Sturmian bounds for H₇⁶⁺ as a piece of the triangular lattice

Nuclei 1–7, each of charge 1, are fixed in the xy plane at (0,0), (1,1), (2,0), (2,2), (3,1), (5,1) and (6,0), with x in units of 0.6 and y in units of 0.6√3. An electron in ℝ³, at distances r₁, …, r₇ from them, has H = −½Δ − 1/r₁ − … − 1/r₇ in atomic units. We enclose its ground energy E.

Bounds are rounded outwards (lower ones down, upper ones up), and the ratios Mv/v up for E's lower bound and down for its upper one. Gaps and percentages of −E come from the printed bounds.

The point group is Cs, and no two sites are equivalent. The table gives the distances Rᵢⱼ, the potential of the other charges Zⱼ, and ⟨H⟩ (rounded up) in each nucleus's own 1s orbital. Distances, overlaps and matrices are shown rounded, but used unrounded.
site | to 1 | to 2 | to 3 | to 4 | to 5 | to 6 | to 7 | Σ Zⱼ/Rᵢⱼ | 1s energy
1 | 0 | 1.2 | 1.2 | 2.4 | 2.08 | 3.17 | 3.6 | 3.16 | −3.28
2 | 1.2 | 0 | 1.2 | 1.2 | 1.2 | 2.4 | 3.17 | 4.06 | −3.88
3 | 1.2 | 1.2 | 0 | 2.08 | 1.2 | 2.08 | 2.4 | 3.88 | −3.82
4 | 2.4 | 1.2 | 2.08 | 0 | 1.2 | 2.08 | 3.17 | 3.36 | −3.46
5 | 2.08 | 1.2 | 1.2 | 1.2 | 0 | 1.2 | 2.08 | 4.30 | −4.08
6 | 3.17 | 2.4 | 2.08 | 2.08 | 1.2 | 0 | 1.2 | 3.36 | −3.46
7 | 3.6 | 3.17 | 2.4 | 3.17 | 2.08 | 1.2 | 0 | 2.64 | −2.93
Site 5 gives E ≤ −4.08, and merging all 7 units of charge gives E ≥ −24.5.

In the inner product of −½Δ + k²/2, k/rᵢ = Σₙ Pᵢₙ/n, where Pᵢₙ projects on the n² Sturmians of shell n about site i (hydrogen orbitals, all with exponent k). So H ≥ −k²/2 exactly when K = Σ ZᵢPᵢₙ/n is at most k (Birman–Schwinger). Past shell N, replacing 1/n by 1/(N+1) raises K and gives a lower bound on E, while replacing it by 0 gives an upper bound. As Σₙ Pᵢₙ = 1, either leaves a finite matrix.

For N = 1, K ≤ 3.5 + ½Σ ZᵢPᵢ₁, and that sum's nonzero eigenvalues are those of Mᵢⱼ = S(Rᵢⱼ)Zⱼ, with the overlap S(R) = (1+kR)e^(−kR). For a positive v, the top one lies between the least and greatest (Mv)ᵢ/vᵢ (Collatz–Wielandt). At k = 4.1, S(1.2) = 0.043, S(2.08) = 0.0019, S(2.4) = 0.00058 and the rest are under 0.0005. Here are M and a v:
M | 1 | 2 | 3 | 4 | 5 | 6 | 7 | v | Mv/v
1 | 1 | 0.043 | 0.043 | 0.001 | 0.002 | <0.001 | <0.001 | 1 | 1.089
2 | 0.043 | 1 | 0.043 | 0.043 | 0.043 | 0.001 | <0.001 | 1 | 1.174
3 | 0.043 | 0.043 | 1 | 0.002 | 0.043 | 0.002 | 0.001 | 1 | 1.135
4 | 0.001 | 0.043 | 0.002 | 1 | 0.043 | 0.002 | <0.001 | 1 | 1.091
5 | 0.002 | 0.043 | 0.043 | 0.043 | 1 | 0.043 | 0.002 | 1 | 1.177
6 | <0.001 | 0.001 | 0.002 | 0.002 | 0.043 | 1 | 0.043 | 1 | 1.091
7 | <0.001 | <0.001 | 0.001 | <0.001 | 0.002 | 0.043 | 1 | 1 | 1.046
So K ≤ 3.5 + 1.177/2 ≤ 4.1, and E ≥ −8.405.
For the upper bound, K ≥ Σ ZᵢPᵢ₁. At k = 2, S(1.2) = 0.308, S(2.08) = 0.081, S(2.4) = 0.048, S(3.17) = 0.013 and S(3.6) = 0.0061. Here are M and a v:
M | 1 | 2 | 3 | 4 | 5 | 6 | 7 | v | Mv/v
1 | 1 | 0.308 | 0.308 | 0.048 | 0.081 | 0.013 | 0.006 | 5 | 2.124
2 | 0.308 | 1 | 0.308 | 0.308 | 0.308 | 0.048 | 0.013 | 8 | 2.029
3 | 0.308 | 0.308 | 1 | 0.081 | 0.308 | 0.081 | 0.048 | 7 | 2.054
4 | 0.048 | 0.308 | 0.081 | 1 | 0.308 | 0.081 | 0.013 | 6 | 2.014
5 | 0.081 | 0.308 | 0.308 | 0.308 | 1 | 0.308 | 0.081 | 8 | 2.034
6 | 0.013 | 0.048 | 0.081 | 0.081 | 0.308 | 1 | 0.308 | 4 | 2.145
7 | 0.006 | 0.013 | 0.048 | 0.013 | 0.081 | 0.308 | 1 | 2 | 2.212
So K reaches 2.014 ≥ 2, and E ≤ −2.

More shells, with k tuned, give these bounds in interval arithmetic. Only functions invariant under Cs are needed, as the ground state is positive.
N | functions | tail 7/(N+1) | lower | upper | gap/(−E) | time
1 | 7 | 7/2 | −8.28 | −2.05 | 132% | 30 ms
2 | 28 | 7/3 | −5.53 | −3.19 | 49% | 20 ms
3 | 70 | 7/4 | −4.97 | −3.98 | 21% | 30 ms
4 | 140 | 7/5 | −4.82 | −4.42 | 8.4% | 40 ms
6 | 392 | 1 | −4.758 | −4.696 | 1.3% | 0.1 s
8 | 840 | 7/9 | −4.750 | −4.730 | 0.42% | 0.5 s
10 | 1540 | 7/11 | −4.7464 | −4.7374 | 0.19% | 2.3 s
From N = 6 to 10 the gap falls like N^−3.8. The upper bound passes site 5's −4.08 by N = 4. An uncertified Ritz calculation in 337 Gaussians gives −4.7431.

A cut only misprices the weight beyond it. Here, uncertified, are the N = 10 trial state's weights ⟨Pᵢₙ⟩ in percent, the Gaussians' ⟨1/rᵢ⟩ = −∂E/∂Zᵢ, and the same derivative of the N = 2 lower bound.
site | n=1 | 2 | 3 | 4 | 5 | 6 | 7 | n>7 | ⟨1/rᵢ⟩ | at N=2
1 | 5.3 | 18.5 | 32.9 | 26.8 | 10.8 | 3.0 | 1.0 | 1.7 | 0.677 | 1.08
2 | 29.0 | 39.9 | 23.7 | 5.2 | 1.0 | 0.4 | 0.2 | 0.6 | 1.13 | 1.56
3 | 22.4 | 37.8 | 29.2 | 8.2 | 1.2 | 0.4 | 0.2 | 0.6 | 1.03 | 1.36
4 | 9.7 | 27.6 | 37.4 | 19.2 | 3.7 | 1.0 | 0.4 | 1.0 | 0.805 | 1.12
5 | 38.2 | 39.0 | 18.2 | 3.2 | 0.7 | 0.2 | 0.1 | 0.4 | 1.25 | 1.48
6 | 4.2 | 13.8 | 28.5 | 30.6 | 15.3 | 4.2 | 1.4 | 2.0 | 0.622 | 0.920
7 | 0.4 | 2.5 | 10.0 | 23.2 | 30.2 | 20.5 | 7.2 | 6.0 | 0.419 | 0.850
So ⟨−½Δ⟩ ≈ −4.743 + 0.677 + 1.13 + 1.03 + 0.805 + 1.25 + 0.622 + 0.419 ≈ 1.2. Cutting only some sites from 8 shells to 2 drops the lower bound from −4.750 to −5.008 for {7} (5.4% of −E), −4.886 for {6} (2.9%), −4.858 for {1} (2.3%), −4.808 for {4} (1.2%), −4.775 for {3} (0.53%), −4.769 for {2} (0.40%) and −4.763 for {5} (0.27%).

Taking one nucleus away, with the others fixed, releases its repulsion less the rise in E:
removed | N | new E | repulsion lost | net energy released
1 | 9 | [−4.1431, −4.1335] | [3.1572, 3.1573] | [2.544, 2.563]
2 | 9 | [−3.817, −3.806] | [4.0649, 4.0650] | [3.124, 3.145]
3 | 9 | [−3.873, −3.860] | [3.8789, 3.8790] | [2.992, 3.015]
4 | 9 | [−4.033, −4.021] | [3.3605, 3.3606] | [2.635, 2.657]
5 | 9 | [−3.713, −3.698] | [4.2955, 4.2956] | [3.247, 3.272]
6 | 9 | [−4.186, −4.173] | [3.3605, 3.3606] | [2.787, 2.810]
7 | 9 | [−4.3418, −4.3334] | [2.6388, 2.6389] | [2.225, 2.244]
Losing nucleus 5 provably releases most among these.